Delsarte–Yudin and Cohn–Woo three-point bounds for 8 axes on ℝP³ with the Gaussian core exp(−5r²)

N = 8 undirected axes in ℝ⁴ act as classical particles. Two at an angle θ have the distance r = sin θ. (As unit quaternions they are orientations of a rigid body, and θ is half the rotation angle.) The energy E sums exp(−5r²) over all 28 pairs, and E₀ is its minimum.

Bounds are rounded outwards (lower ones down, upper ones up). The percentages that pairs and triples leave or close come from the printed bounds, and shares of the slack are rounded so that they add up.

With t = cos²θ, a pair has f(t) = exp(5t − 5). The zonal polynomials of ℝP³ are P₁ = (4t − 1)/3, P₂ = (16t² − 12t + 1)/5, P₃ = (64t³ − 80t² + 24t − 1)/7, P₄ = (256t⁴ − 448t³ + 240t² − 40t + 1)/9, … By the addition theorem, each structure factor S_k = 1 + (1/4) Σ_pairs P_k(t) is a sum of squares. For h = Σ c_k P_k,
E = 32 c₀ − 4 h(1) + Σ_pairs (f − h) + 4 Σ_(k≥1) c_k S_k,
so E₀ ≥ 32 c₀ − 4 h(1) if h ≤ f and c₁, c₂, … ≥ 0.

Where should h touch f? The uniform moments are ⟨t^j⟩ = 1/4, 1/8, … If S₁ to S_m vanished, a particle's 7 partners would have Σ t^j = 8⟨t^j⟩ − 1 = 1, 0, … up to j = m. Rule m, the Gauss or Radau quadrature for these sums, puts w partners at each root t of a polynomial. As f's derivatives are nonnegative, its Hermite interpolant there is an h ≤ f. Each has c_k ≥ 0, and proves E₀ ≥ 4 Σ w f. The last column is the rule's own 1 + Σ w P_(m+1)(t), which no real configuration can make negative. All entries are calculated from the unrounded t and w.
m | polynomial | t (w) | f(t) | lower bound | S_(m+1)
1 | 7t − 1 | 1/7 (7) | 0.01376 | 0.3853 | 0.46
At m = 2, the rule has a root outside (0, 1). Rule 1 has S₃ = 2.0, S₄ = 0.21, S₅ = 1.3, S₆ = 1.2, S₇ = 0.55, and nothing negative up to k = 12, so by duality those degrees add nothing.

The tangent at t = 0.15 is, to 5 decimals,
h = 0.01426 + 0.07132(t − 0.15)
= 0.00357 + 0.07132t
= 0.0214 + 0.05349 P₁.
Here f − h = (t − 0.15)² f⁽²⁾(ξ)/2 ≥ 0, h(1) = 0.07489 and E₀ ≥ 0.385.

Rule 1 needs equiangular axes with Σ_z (x·z)(z·y) = 2 x·y. Among the 6 triangles on a pair, positive minus negative products of cosines would number 0/√t = 0, so 3 would be positive. About one particle, each of its partners would see others at azimuthal cosines 0.274 (×3), −0.608 (×3), so (from the unrounded values) their structure factors on S² would start 0, 0, 0.97, 0.11, 2.55, 1.69, −0.73, first negative at k = 7.

For three distinct particles x, y, z let u = x·y, v = x·z, p = y·z − uv and q = (1 − u²)(1 − v²). The zonal polynomials of the azimuths about x become Q₀ = 1, Q₁ = p, Q₂ = (3p² − q)/2, Q₃ = (5p³ − 3pq)/2, Q₄ = (35p⁴ − 30p²q + 3q²)/8, Q₅ = (63p⁵ − 70p³q + 15pq²)/8, … Averaged over triples, for i, j of the parity of k, M_k[i, j] = 6⟨u^i v^j Q_k⟩ + ⟨u^(i+j) (1 − u²)^k⟩ is positive semidefinite, by the same addition theorem, and the Gram determinant requires q ≥ p². A semidefinite program adds this up to total degree D, and interval arithmetic verifies its bound.
D | moments | nearest shells t (w) with w > 0.06, uncertified | lower bound | seconds
8 | 14 | 0.14 (7) | no gain | 0.2
12 | 33 | 0.14 (7) | no gain | 0.2
16 | 63 | 0.01 (0.7), 0.16 (6.3) | 0.3942 | 0.6
20 | 107 | 0.002 (0.7), 0.14 (0.2), 0.16 (6.1) | 0.3943 | 4.5

The best of 1000 numerical descents has, numerically, 2 kinds of site (4 + 4). Its pairs lie at t = 0.066 (×6), 0.145 (×6), 0.157 (×12), 0.236 (×4), where f = 0.009357, 0.01392, 0.01478, 0.02189 (at the unrounded t). Its verified energy gives 0.3943 ≤ E₀ ≤ 0.4047. Pairs alone leave 4.8% of the upper bound. Triples close 0% of that at D = 8, 0% at D = 12, 45.9% at D = 16 and 46.4% at D = 20, leaving 2.6%.

At D = 16 the gain over pairs (uncertified) falls to 61% without M₁ and 78% without M₂. It stays above 95% without any one of q ≥ p², M₀, M₃, M₄ and M₅. These tests don't cover the other constraints. At D = 20, S₁ to S₃ are 0.0017, 0.50, 1.9 in the relaxed optimum and 0.031, 0.48, 1.9 in the trial. On the trial, the certificate's slack comes from M₂ (36%), penalized triangles (22%), M₁ (21%), M₇ (12%), M₃ (9%) and smaller terms (under 1%). No pair's slack can exceed the gap, so interval bounds on it show that a ground state has every r ≥ 0.07.